Rabi model: fifth level of a sector

A doublet (σz = ±1, σ₊ = σ₋† = |↑⟩⟨↓|) couples to an untruncated oscillator a. In units of a's quantum,
H = a†a + 0.25σz + 0.6(a + a†)(σ₊ + σ₋).
Enclose the fifth-lowest eigenvalue E among the states that H connects to |0,↓⟩ (no quanta).

Bounds are rounded outwards (lower ones down, upper ones up). Gaps come from the printed numbers.

aσ₊ annihilates |0,↓⟩, and a†σ₊ and a†σ₋ alternately generate |0,↓⟩, |1,↑⟩, |2,↓⟩, |3,↑⟩, |4,↓⟩, …. In this chain d(n) = ⟨n|H|n⟩ and β(n) = ⟨n−1|H|n⟩², counting sites from 0.
|2j,↓⟩: d(2j) = 2j − 0.25, β(2j) = 0.36(2j).
|2j+1,↑⟩: d(2j+1) = (2j+1) + 0.25 = 2j + 1.25, β(2j+1) = 0.36(2j+1).
Thus d = −0.25, 1.25, 1.75, 3.25, 3.75, 5.25, 5.75, 7.25, … and β = 0, 0.36, 0.72, 1.08, 1.44, 1.8, 2.16, 2.52, ….

For any weight q > 0, a link can lower the energy by at most qψ(n)² + (β/q)ψ(n−1)², by a completed square. So H ≥ diag R, with R(n) = d(n) − q(n) − β(n+1)/q(n+1) and q(0) = 0. For the tail, q(2j) = 0.32(2j) and q(2j+1) = 0.32(2j+1) give
R(2j) = 2j − 0.25 − 0.32(2j) − 1.125 = 1.36j − 1.375,
R(2j+1) = 2j + 1.25 − 0.32(2j+1) − 1.125 = 1.36j − 0.195.
Beyond site 11, R(n) ≥ R(12) = 6.785 ≥ x = 3.675, so there the pivots of H − x, eliminated inwards by p(n) = d(n) − x − β(n+1)/p(n+1), are at least q(n). From q(12) = 3.84, rounding down:
p(11): 7.575 − 4.32/3.84 → 6.45
p(10): 6.075 − 3.96/6.45 → 5.461
p(9): 5.575 − 3.6/5.461 → 4.915
p(8): 4.075 − 3.24/4.915 → 3.415
p(7): 3.575 − 2.88/3.415 → 2.731
p(6): 2.075 − 2.52/2.731 → 1.152
p(5): 1.575 − 2.16/1.152 → −0.3
p(4): 0.075 + 1.8/0.3 → 6.075
p(3): −0.425 − 1.44/6.075 → −0.663
p(2): −1.925 + 1.08/0.663 → −0.297
p(1): −2.425 + 0.72/0.297 → −0.001
p(0): −3.925 + 0.36/0.001 → 356.075
With four negative pivots, Sylvester's law of inertia allows at most four levels below x, so E ≥ 3.675.

Cutting the chain after site 11 can only raise each level (Ritz). At x = 3.677, rounding up:
p(11): 7.573 → 7.573
p(10): 6.073 − 3.96/7.573 → 5.551
p(9): 5.573 − 3.6/5.551 → 4.925
p(8): 4.073 − 3.24/4.925 → 3.416
p(7): 3.573 − 2.88/3.416 → 2.73
p(6): 2.073 − 2.52/2.73 → 1.15
p(5): 1.573 − 2.16/1.15 → −0.305
p(4): 0.073 + 1.8/0.305 → 5.975
p(3): −0.427 − 1.44/5.975 → −0.668
p(2): −1.927 + 1.08/0.668 → −0.31
p(1): −2.427 + 0.72/0.31 → −0.104
p(0): −3.927 + 0.36/0.104 → −0.465
Five are negative, so E < 3.677.

Likewise, with more digits and enough sites to converge, for levels 1 to 6:
level | uncoupled | lower | upper
1 | −0.25 | −0.5094 | −0.5093
2 | 1.25 | 0.5864 | 0.5865
3 | 1.75 | 1.7428 | 1.7429
4 | 3.25 | 2.5539 | 2.5540
5 | 3.75 | 3.6766 | 3.6767
6 | 5.25 | 4.6480 | 4.6481
Levels 3 and 4 stay at least 0.811 apart.

Levels 4 to 6 have the mean spacing D ≈ 1.05. Each row is a separate certificate, whose pivots keep more digits than the worked ones.
last site kept | lower (pivots) | upper (chain cut there) | gap/D | time
4 | 2.52 (tail) | 4.89 | 2.3 | 3 ms
5 | 2.70 (tail) | 4.31 | 1.5 | 3 ms
7 | 3.64 | 3.75 | 0.10 | 4 ms
9 | 3.6748 | 3.6787 | 0.0037 | 4 ms
12 | 3.6766758 | 3.6766788 | 2.9e-6 | 3 ms
14 | 3.6766775659 | 3.6766775750 | 8.7e-9 | 3 ms
(tail): set by the least R further out.

The uncertified eigenvector's largest weights are 31% on |6,↓⟩, 24% on |3,↑⟩ and 19% on |5,↑⟩, with ⟨a†a⟩ ≈ 4.76 and ⟨σz⟩ ≈ 0.108.